Sharing out the kinetic energy in HeH₅⁶⁺ as a piece of the simple cubic lattice

Nuclei 1–6, of charges 1, 1, 1, 1, 1, 2, are fixed at (0,1,0), (1,0,0), (1,1,0), (1,1,1), (1,1,2) and (1,1,3), in units of 0.8. An electron in ℝ³, at distances r₁, …, r₆ from them, has H = −½Δ − 1/r₁ − … − 1/r₅ − 2/r₆ in atomic units. How well do fragments of fewer than 6 nuclei bound its ground energy E from below?

Bounds are rounded outwards (lower ones down, upper ones up). Gaps, and the percentages of them closed, come from the printed bounds.

The point group Cs makes the sites within {1,2} equivalent. The distances are
site | to 1 | to 2 | to 3 | to 4 | to 5 | to 6
1 | 0 | 1.13 | 0.8 | 1.13 | 1.79 | 2.53
3 | 0.8 | 0.8 | 0 | 0.8 | 1.6 | 2.4
4 | 1.13 | 1.13 | 0.8 | 0 | 0.8 | 1.6
5 | 1.79 | 1.79 | 1.6 | 0.8 | 0 | 0.8
6 | 2.53 | 2.53 | 2.4 | 1.6 | 0.8 | 0

If H is an average of Hamiltonians with charges on fewer sites, E is at least the average of their ground energies, since H's ground state is a trial state for each of these fragments. If each fragment's weight is shared among its images under Cs, it's enough to match the total charges 2 on {1,2}, 1 on {3}, 1 on {4}, 1 on {5} and 2 on {6}. Single atoms do best with charge 7 each and the weights 2/7, 1/7, 1/7, 1/7 and 2/7, which gives E ≥ −24.5. For more sites, a search with linear programs picks weights, and charges in steps of 0.5. Beyond pairs it skips some sets of sites, favouring the most spread out. Pairs are certified in spheroidal coordinates, larger fragments by Birman–Schwinger.

With nearest-neighbour pairs:
−½Δ − 5/r₁ − 2/r₃ (sites 0.8 apart) ≥ −15.05, weight 2/5
−½Δ − 2/r₃ − 5/r₄ (sites 0.8 apart) ≥ −15.05, weight 1/10
−½Δ − 5/r₄ − 2/r₅ (sites 0.8 apart) ≥ −15.05, weight 1/10
−½Δ − 2/r₅ − 5/r₆ (sites 0.8 apart) ≥ −15.05, weight 2/5
The charges add up: (2/5)(5) = 2 on {1,2}; (2/5)(2) + (1/10)(2) = 1 on {3}; (1/10)(5) + (1/10)(5) = 1 on {4}; (1/10)(2) + (2/5)(2) = 1 on {5}; (2/5)(5) = 2 on {6}. So E ≥ −(2/5)(15.05) − (1/10)(15.05) − (1/10)(15.05) − (2/5)(15.05) ≥ −15.05.

With all pairs:
−½Δ − 3.5/r₁ − 3.5/r₄ (sites 1.13 apart) ≥ −9.80, weight 1/7
−½Δ − 3.5/r₁ − 3.5/r₅ (sites 1.79 apart) ≥ −8.21, weight 2/7
−½Δ − 3.5/r₁ − 3.5/r₆ (sites 2.53 apart) ≥ −7.53, weight 1/7
−½Δ − 3.5/r₃ − 3.5/r₆ (sites 2.4 apart) ≥ −7.61, weight 2/7
−½Δ − 3.5/r₄ − 3.5/r₆ (sites 1.6 apart) ≥ −8.51, weight 1/7
The charges add up: (1/7)(3.5) + (2/7)(3.5) + (1/7)(3.5) = 2 on {1,2}; (2/7)(3.5) = 1 on {3}; (1/7)(3.5) + (1/7)(3.5) = 1 on {4}; (2/7)(3.5) = 1 on {5}; (1/7)(3.5) + (2/7)(3.5) + (1/7)(3.5) = 2 on {6}. So E ≥ −(1/7)(9.80) − (2/7)(8.21) − (1/7)(7.53) − (2/7)(7.61) − (1/7)(8.51) ≥ −8.22.

With triples:
−½Δ − 2.5/r₁ − 2.5/r₂ − 3/r₅ (sites 1.13, 1.79, 1.79 apart) ≥ −7.73, weight 14/69
−½Δ − 2/r₁ − 2/r₂ − 2.5/r₆ (sites 1.13, 2.53, 2.53 apart) ≥ −5.20, weight 17/276
−½Δ − 2/r₁ − 2/r₄ − 2.5/r₆ (sites 1.13, 2.53, 1.6 apart) ≥ −5.61, weight 7/276
−½Δ − 2.5/r₁ − 2.5/r₄ − 3/r₆ ≥ −7.54, weight 19/69
−½Δ − 2/r₃ − 1.5/r₄ − 2.5/r₆ (sites 0.8, 2.4, 1.6 apart) ≥ −5.30, weight 4/23
−½Δ − 2.5/r₃ − 1.5/r₅ − 2/r₆ (sites 1.6, 2.4, 0.8 apart) ≥ −5.30, weight 6/23
The charges add up: (14/69)(5) + (17/276)(4) + (7/276)(2) + (19/69)(2.5) = 2 on {1,2}; (4/23)(2) + (6/23)(2.5) = 1 on {3}; (7/276)(2) + (19/69)(2.5) + (4/23)(1.5) = 1 on {4}; (14/69)(3) + (6/23)(1.5) = 1 on {5}; (17/276)(2.5) + (7/276)(2.5) + (19/69)(3) + (4/23)(2.5) + (6/23)(2) = 2 on {6}. So E ≥ −(14/69)(7.73) − (17/276)(5.20) − (7/276)(5.61) − (19/69)(7.54) − (4/23)(5.30) − (6/23)(5.30) ≥ −6.42.

With quadruples:
−½Δ − 1.5/r₁ − 1.5/r₂ − 2/r₄ − 2.5/r₆ (sites 1.13, 1.13, 2.53, 1.13, 2.53, 1.6 apart) ≥ −6.40, weight 2/7
−½Δ − 1/r₁ − 1/r₃ − 1.5/r₄ − 2/r₆ (sites 0.8, 1.13, 2.53, 0.8, 2.4, 1.6 apart) ≥ −4.47, weight 1/7
−½Δ − 1/r₁ − 2/r₃ − 2/r₅ − 1/r₆ (sites 0.8, 1.79, 2.53, 1.6, 2.4, 0.8 apart) ≥ −5.21, weight 1/7
−½Δ − 2/r₁ − 2/r₃ − 2/r₅ − 2/r₆ ≥ −7.12, weight 2/7
−½Δ − 2/r₁ − 1.5/r₄ − 1/r₅ − 2/r₆ (sites 1.13, 1.79, 2.53, 0.8, 1.6, 0.8 apart) ≥ −5.62, weight 1/7
The charges add up: (2/7)(3) + (1/7)(1) + (1/7)(1) + (2/7)(2) + (1/7)(2) = 2 on {1,2}; (1/7)(1) + (1/7)(2) + (2/7)(2) = 1 on {3}; (2/7)(2) + (1/7)(1.5) + (1/7)(1.5) = 1 on {4}; (1/7)(2) + (2/7)(2) + (1/7)(1) = 1 on {5}; (2/7)(2.5) + (1/7)(2) + (1/7)(1) + (2/7)(2) + (1/7)(2) = 2 on {6}. So E ≥ −(2/7)(6.40) − (1/7)(4.47) − (1/7)(5.21) − (2/7)(7.12) − (1/7)(5.62) ≥ −6.05.

All 6 nuclei together, with 10 Sturmian shells each, give −5.733 ≤ E ≤ −5.713 in 2.8 s. Gaps are measured from −5.713.
fragments | site sets tried | lower | gap/(−E) | previous gap closed | added time
atoms | 5 | −24.5 | 329% | – | –
nearest-neighbour pairs | 4 | −15.05 | 163% | 50% | 0.5 s
all pairs | 11 | −8.22 | 44% | 73% | 0.5 s
triples | 8 | −6.42 | 12% | 72% | 14 s
quadruples | 6 | −6.05 | 5.9% | 52% | 22 s

By weight, the chosen pairs are 1.95 apart, against 1.44 over all 15 pairs. Searching again without one pair and its equivalents takes −8.22 to −8.55 for {4,6}, −8.36 for {1,4}, −8.36 for {1,6}, −8.28 for {1,5} and −8.28 for {3,6}. The pair bound lets each fragment choose its own state, with these uncertified moments:
state | ⟨−½Δ⟩ | ⟨1/r⟩ at 1,2 | ⟨1/r⟩ at 3 | ⟨1/r⟩ at 4 | ⟨1/r⟩ at 5 | ⟨1/r⟩ at 6
{1,4}, charges 3.5, 3.5 | 5.37 | 2.17 | – | 2.17 | – | –
{1,5}, charges 3.5, 3.5 | 5.68 | 1.98 | – | – | 1.98 | –
{1,6}, charges 3.5, 3.5 | 6.03 | 1.94 | – | – | – | 1.94
{3,6}, charges 3.5, 3.5 | 6.00 | – | 1.94 | – | – | 1.94
{4,6}, charges 3.5, 3.5 | 5.53 | – | – | 2.01 | – | 2.01
all 6 | 1.7 | 0.836 | 1.04 | 1.39 | 1.32 | 0.994
On average they pay 5.76 of kinetic energy for 14.0 of attraction, where the real state pays 1.7 for 7.4.

The nuclei repel by at least 15.55, so the −15.05 from nearest-neighbour pairs, unlike the atoms' bound, puts this geometry above −2, the energy of He⁺ and 5 distant bare nuclei.